A two-electron ZnSe quantum dot in a magnetic field

Two electrons move in a continuous plane with ħω₀ = 3 meV of parabolic confinement and a perpendicular field of 9 T. ZnSe is modelled by one band with m* = 0.16, dielectric constant 9 and |g*| = 1.1, taking 1 hartree = 27211.4 meV and μ_B = 0.057884 meV/T as exact. Is the ground state a singlet or a triplet?

Bounds on ε, on energies and on the fields at which levels change order are rounded outwards (lower ones down, upper ones up). Percentages come from the printed bounds.

In meV, ½ħω_c = 0.057884 × 9/0.16 = 3.25598, ħω = √(3² + 3.25598²) = 4.42735, and the effective hartree is 27211.4 × 0.16/9² = 53.7509. So the relative motion is p² + r²/4 + λ/r with λ = √(53.7509/4.42735) = 3.48434. If λ/r raises its lowest level of angular momentum m by ε, the energy is 4.42735(2 + m + ε) − 3.25598m, less 1.1 × 0.057884 × 9 = 0.57305 for the triplets of odd m. Only m ≥ 0 can win.

In the free state, Bazley gives ε ≥ min(λ/⟨r⟩, 2), and first order ε ≤ λ⟨r⟩/(2m + 1). The tangent 1/r ≥ 3/2a − r²/2a³ leaves an oscillator.
m | ⟨r⟩ | Bazley | a | tangent | first order
0 | √(π/2) | 2.000 | 2.1 | 2.4888 + 1(√0.2475 − 1), so 1.986 | 4.367
1 | (3/2)√(π/2) | 1.853 | 2.4 | 2.1777 + 2(√0.4959 − 1), so 1.586 | 2.184
2 | (15/8)√(π/2) | 1.482 | 2.7 | 1.9357 + 3(√0.6460 − 1), so 1.346 | 1.638
3 | (35/16)√(π/2) | 1.270 | 3 | 1.7422 + 4(√0.7419 − 1), so 1.187 | 1.365
4 | (315/128)√(π/2) | 1.129 | 3.3 | 1.5838 + 5(√0.8061 − 1), so 1.072 | 1.195

Now let f be that state times n powers of r. Rayleigh–Ritz gives upper bounds, and the inner projection λ/r ≥ λ|g⟩⟨g|r|g⟩⁻¹⟨g|, on the functions g = (free Hamiltonian − energy)f, gives lower ones.
m | at λ = 0 | simple bounds | n = 8
0 | 8.855 | [17.709, 28.189] | [20.28288, 20.28289]
1 | 9.453 | [17.656, 19.123] | [17.77313, 17.77314]
2 | 11.197 | [17.758, 18.450] | [17.92564, 17.92565]
3 | 11.796 | [17.418, 17.840] | [17.56500, 17.56501]
4 | 13.540 | [18.538, 18.831] | [18.66034, 18.66035]
The tangent at a = 3.6 puts m = 5 above 18.502 even with the Zeeman term, and rises by about 0.83 for each further m. So the ground state is the m = 3 triplet, with the m = 2 singlet 0.36063 to 0.36065 meV higher. Of the listed m, the simple bounds would leave m = 0, 1, 2 and 3 open.

The first five m have these energies at other fields, where a higher m may lie lower.
B (T) | ħω | λ | m = 0 | m = 1 | m = 2 | m = 3 | m = 4
0 | √(9 + 0²) = 3.000 | 4.233 | [14.891, 14.892] | [15.676, 15.677] | [17.460, 17.461] | [19.705, 19.706] | [22.187, 22.188]
2.25 | √(9 + 0.81399²) = 3.1085 | 4.158 | [15.314, 15.315] | [15.180, 15.181] | [16.371, 16.372] | [17.751, 17.752] | [19.660, 19.661]
4.5 | √(9 + 1.628²) = 3.413 | 3.968 | [16.491, 16.492] | [15.509, 15.510] | [16.250, 16.251] | [16.931, 16.932] | [18.444, 18.445]
13.5 | √(9 + 4.884²) = 5.732 | 3.062 | [24.949, 24.950] | [21.064, 21.065] | [20.878, 20.879] | [19.746, 19.747] | [20.702, 20.703]
18 | √(9 + 6.512²) = 7.170 | 2.738 | [29.895, 29.896] | [24.733, 24.734] | [24.344, 24.345] | [22.577, 22.578] | [23.529, 23.530]
27 | √(9 + 9.7679²) = 10.218 | 2.294 | [39.905, 39.906] | [32.387, 32.388] | [31.805, 31.806] | [28.966, 28.967] | [30.099, 30.100]

These selected pairs of levels provably change order:
m | n | between (T) | width/upper end | time
0 and 1 | 2 | not resolved | – | –
0 and 1 | 3 | 1.885 and 1.933 | 2.5% | 0.31 s
0 and 1 | 4 | 1.91023 and 1.91024 | 0.00052% | 0.21 s
1 and 3 | 8 | 8.30675 and 8.30676 | 0.00012% | 0.29 s
1 and 2 | 8 | 10.74306 and 10.74307 | 9.3×10⁻⁵% | 0.27 s